13 repelling beads joined by 18 springs

Classical beads a to m move in a plane. Each of the springs ab, bc, bh, cd, cl, de, dl, dm, ef, em, fg, fh, hi, ij, ik, kl, km, lm has the energy r²/2, and each of the 78 pairs of beads adds −ln r, r being their distance. Springs can cross. Enclose the lowest energy E₀.

Bounds are rounded outwards (lower ones down, upper ones up), the best c down, and energies in other dimensions up. Unless stated otherwise, gaps come from the printed bounds.

For any w > 0, −ln r ≥ m(w) − wr²/2 with m = (1 + ln w)/2, and equality at w = 1/r². Giving each pair a weight w leaves Σ m(w) plus a quadratic form in the positions, with the matrix Ω = L − L(w), where L is the springs' graph Laplacian and L(w) that of the weights. So Ω ⪰ 0 proves E₀ ≥ Σ m(w).

Equal weights. The degrees are 1, 3, 3, 4, 3, 3, 1, 3, 3, 1, 3, 4, 4, and det(λ − L) = λ(λ⁴ − 12λ³ + 47λ² − 66λ + 23)²(λ⁴ − 12λ³ + 47λ² − 66λ + 26). Its lowest nonzero root, 0.5115, must cover the eigenvalue 13w of L(w), so w = 0.03934 (rounded down) and E₀ ≥ −87.19.

Paths. There are 18, 24, 24, 12 pairs at graph distances D = 1, 2, 3, 4. Try w = c/D². By Cauchy–Schwarz a pair's r² is at most D times the sum of r² along a shortest path, so it loads each spring there by c/D, shared equally among such paths. The loads, divided by c, are
bh fh hi: 1 + 4/2 + 7/3 + 4/4 = 6.3333
bc ef ik: 1 + 4/2 + 6/3 + 3/4 = 5.75
ab fg ij: 1 + 2/2 + 4/3 + 5/4 = 4.5833
cd cl de em kl km: 1 + (5/2)/2 + 3/3 + (3/2)/4 = 3.625
dl dm lm: 1 + 1/2 + 1/3 + 1/4 = 2.0833
Loads up to 1 keep Ω ⪰ 0, so c ≈ 0.1579. The unrounded c gives m ≈ −0.4229, −1.1161, −1.5215, −1.8092 and E₀ ≥ −92.63. Testing Ω directly allows c = 0.2575, for −73.56.

Free weights. E is convex in the Gram matrix of the beads, so its minimum in 12 dimensions is easy to find, and its unrounded distances give the best w, here rounded down.
pairs | D | r | w | m | r in 2D
ab fg ij | 1 | 2.129 | 0.22 | −0.2571 | 2.15–2.16
bc ef ik | 1 | 2.465 | 0.164 | −0.4039 | 2.31–2.90
bh fh hi | 1 | 2.670 | 0.14 | −0.4831 | 1.33–3.17
cd cl de em kl km | 1 | 1.830 | 0.298 | −0.1053 | 1.31–2.11
dl dm lm | 1 | 1.249 | 0.641 | 0.2776 | 1.06–1.26
ac eg jk | 2 | 4.242 | 0.0555 | −0.9457 | 3.95–5.05
ah gh hj | 2 | 4.538 | 0.0485 | −1.0131 | 3.48–5.12
bd bl df fm il im | 2 | 3.992 | 0.0627 | −0.8847 | 3.08–4.70
bf bi fi | 2 | 4.521 | 0.0489 | −1.0090 | 3.89–5.81
ce ck ek | 2 | 3.163 | 0.0999 | −0.6518 | 2.64–3.88
ch eh hk | 2 | 3.426 | 0.0852 | −0.7314 | 1.57–3.88
cm dk el | 2 | 2.702 | 0.136 | −0.4976 | 2.57–2.61
ad al dg gm jl jm | 3 | 5.929 | 0.0284 | −1.2807 | 5.03–6.83
af ai bg bj fj gi | 3 | 6.320 | 0.025 | −1.3444 | 5.52–7.96
be bk cf ci ei fk | 3 | 4.514 | 0.049 | −1.0080 | 2.92–5.28
bm di fl | 3 | 4.646 | 0.0463 | −1.0363 | 4.10–5.51
dh hl hm | 3 | 3.868 | 0.0668 | −0.8530 | 3.39–4.18
ae ak cg cj ej gk | 4 | 6.540 | 0.0233 | −1.3797 | 5.09–7.40
ag aj gj | 4 | 7.832 | 0.0163 | −1.5583 | 6.68–10.08
am dj gl | 4 | 6.703 | 0.0222 | −1.4038 | 6.17–7.66
Ω has the diagonal 0.468, 2.059, 1.619, 1.669, 1.619, 2.059, 0.468, 1.979, 2.059, 0.468, 1.619, 1.669, 1.669, and exact elimination finds only the positive pivots 0.468, 0.758, 0.883, 1.25, 1.29, 1.50, 0.06, 0.203, 0.238, 0.02, 0.01, 0.03. So E₀ ≥ −67.72. Weights of 14 digits (0.01 s) give −67.65, and with the best of 150 descents in 2D,
−67.65 ≤ E₀ ≤ −64.83.

Relative to the spring energy, which the virial theorem fixes at 39, the gap is 57% with equal weights, 71% with paths, 22% with the best c and 7.2% with free weights. The relaxed optimum spans 3 dimensions (numerically), with Σx² = 46.7, 46.7, 37.1 along its principal axes. The trial has Σx² = 76.1, 56.5. Of the gap, from unrounded values, 3.4% is the quadratic form Ω, and the tangents lose 96.6%, led by the rows of ch (14.8%), bh (13.7%) and be (13.2%). The best energies found in 1D (−49.68) and in 3D (−67.64) obey the same bound.